Moment bounds for a ligand-bridged pair of ions of spin 1 and 3/2, with a hole

The cluster has six orbitals and six electrons, with model parameters in eV:
- ion A: orbitals d₁ and d₂ at ε = −2.4; U = 4, J = 0.8
- ligand L: orbital p at ε = −3; U = 3
- ion B: orbitals d₁, d₂ and d₃ at ε = −4.8; U = 4, J = 0.8
Each atom has Σ εᵢnᵢ + U Σ nᵢ↑nᵢ↓, plus Kanamori's (U − 5J/2)nᵢnⱼ − 2J Sᵢ·Sⱼ + J(c†ᵢ↑c†ᵢ↓cⱼ↓cⱼ↑ + h.c.) for each pair of its orbitals. The hopping −t Σσ (c†ᵢσ cⱼσ + h.c.) has t = 1 for A(d₁)–L(p) and B(d₁)–L(p).

E(S) is this finite model's lowest energy with total spin S, measured from −15.8 eV, the rounded minimum without hopping. Do high-degree operators on single atoms or bilinears between atoms give the better lower bound?

Bounds are rounded outwards (lower ones down, upper ones up, after a tiny safety margin that can shift even round values). Gaps and percentages come from the printed numbers, and those marked ≤ are rounded up.

Writing n(s) for n electrons with spin s, the interacting atoms have these lowest energies at and near their fillings:
- A: 1(1/2) at −2.4; 2(0) at −1.6; 2(1) at −3.2; 3(1/2) at 0.8
- L: 0(0) at 0; 1(1/2) at −3; 2(0) at −3
- B: 2(0) at −6.4; 2(1) at −8; 3(1/2) at −7.2; 3(3/2) at −9.6; 4(0) at −4; 4(1) at −5.6

Without hopping, a lowest state has 2(1) on A, 1(1/2) on L and 3(3/2) on B, at −3.2 − 3 − 9.6. With it, numerical eigenvectors give E(0) ≤ −0.87688, E(1) ≤ −1.33208, E(2) ≤ −1.46897 and E(3) ≤ 0.0001. For certified lower bounds we minimize ⟨H⟩ over symmetric moments that make ⟨X†Y⟩ positive semidefinite for X and Y in one list for the whole cluster, in a state annihilated by Σnᵢ − 6, by the total Sᶻ − S and S⁺, and by operators that lead to an impossible sector. The list always has 1, c, c† and the bilinears within each atom.

One route adds the bilinears between atoms, which gives the D, Q and G conditions. The other makes each interacting atom's density matrix positive, and adds the spin-½ parts of its cubic operators c†cc and quintic ones c†c†ccc, with adjoints, in which just one orbital, a hopping one, appears an odd number of times. For example, with A's orbitals numbered in order, the commutator of c₁↑ with that atom's energy is −2.4c₁↑ + 4n₁↓c₁↑ + 1.6n₂↑c₁↑ + 2.4n₂↓c₁↑ − 0.8S⁻₂c₁↓ + 0.8c†₁↓c₂↓c₂↑. Spin dressing adds Sᶻc↑ + S⁻c↓, with an ion's spin and another atom's hopping electron.

constraints | moments for each S | seconds | E(0) ≥ | E(1) ≥ | E(2) ≥ | gap/|E(2)|
atomic density matrices | 68, 129, 129 | 0.3 | −2.829 | −2.829 | −2.425 | 65%
those + cubic | 110, 213, 213 | 0.8 | −1.662 | −1.653 | −1.4936 | 1.7%
those + cubic + quintic | 248, 489, 489 | 2.4 | −1.659 | −1.647 | −1.4912 | 1.5%
DQG | 79, 170, 170 | 0.4 | −0.9418 | −1.3961 | −1.46898 | ≤0.01%
DQG + atomic density matrices | 101, 213, 213 | 0.6 | −0.9379 | −1.3932 | −1.46898 | ≤0.01%
both routes | 263, 537, 537 | 2.5 | −0.8966 | −1.3737 | −1.46898 | ≤0.01%
both + spin dressing | 333, 698, 698 | 4.9 | −0.8801 | −1.3613 | −1.46898 | ≤0.01%

For the quintet, which hopping takes down to −1.47 eV, DQG ends within 0.01 meV, while the atomic route leaves 22.23 meV. The trial states put the triplet 136.89 meV above the quintet, and the table proves at least 107.67 meV. These are some uncertified optimal moments for S = 2, each rounded on its own, where a hop is Σσ (c†c + h.c.).

mean of | first row | with cubic | DQG | last row | trial state, symmetrized
electrons in A(d₁) | 1.000 | 0.774 | 0.774 | 0.774 | 0.774
electrons in A(d₂) | 1.000 | 1.000 | 1.000 | 1.000 | 1.000
electrons in L(p) | 1.000 | 1.301 | 1.299 | 1.299 | 1.299
electrons in B(d₁) | 1.000 | 0.925 | 0.927 | 0.927 | 0.927
electrons in B(d₂) | 1.000 | 1.000 | 1.000 | 1.000 | 1.000
spin squared on A | 1.863 | 1.633 | 1.629 | 1.629 | 1.629
spin squared on B | 3.560 | 3.514 | 3.523 | 3.523 | 3.523
hop A(d₁)–L(p) | 1.465 | 1.289 | 1.293 | 1.293 | 1.293
hop L(p)–B(d₁) | 1.222 | 0.831 | 0.827 | 0.827 | 0.827
spin product of A and B | 0.826 | 1.107 | 1.169 | 1.169 | 1.169

Scaling every hopping changes the comparison as follows.

S | factor | E(S) ≤ | with cubic | gap | DQG | gap
0 | 0.25 | −0.0630 | −0.182 | 189% | −0.0762 | 21%
0 | 0.5 | −0.2430 | −0.594 | 144% | −0.2834 | 17%
0 | 2 | −2.8508 | −4.107 | 44% | −2.8871 | 1.3%
0 | 4 | −7.9197 | −9.404 | 19% | −7.9460 | 0.33%
1 | 0.25 | −0.1340 | −0.1798 | 34% | −0.1537 | 15%
1 | 0.5 | −0.4510 | −0.590 | 31% | −0.4930 | 9.3%
1 | 2 | −3.5580 | −4.092 | 15% | −3.6242 | 1.9%
1 | 4 | −8.7191 | −9.394 | 7.7% | −8.7640 | 0.51%
2 | 0.25 | −0.15318 | −0.1567 | 2.3% | −0.15319 | ≤0.01%
2 | 0.5 | −0.50830 | −0.5216 | 2.6% | −0.50831 | ≤0.01%
2 | 2 | −3.80404 | −3.8279 | 0.63% | −3.80405 | ≤0.01%
2 | 4 | −9.04761 | −9.0642 | 0.18% | −9.04762 | ≤0.01%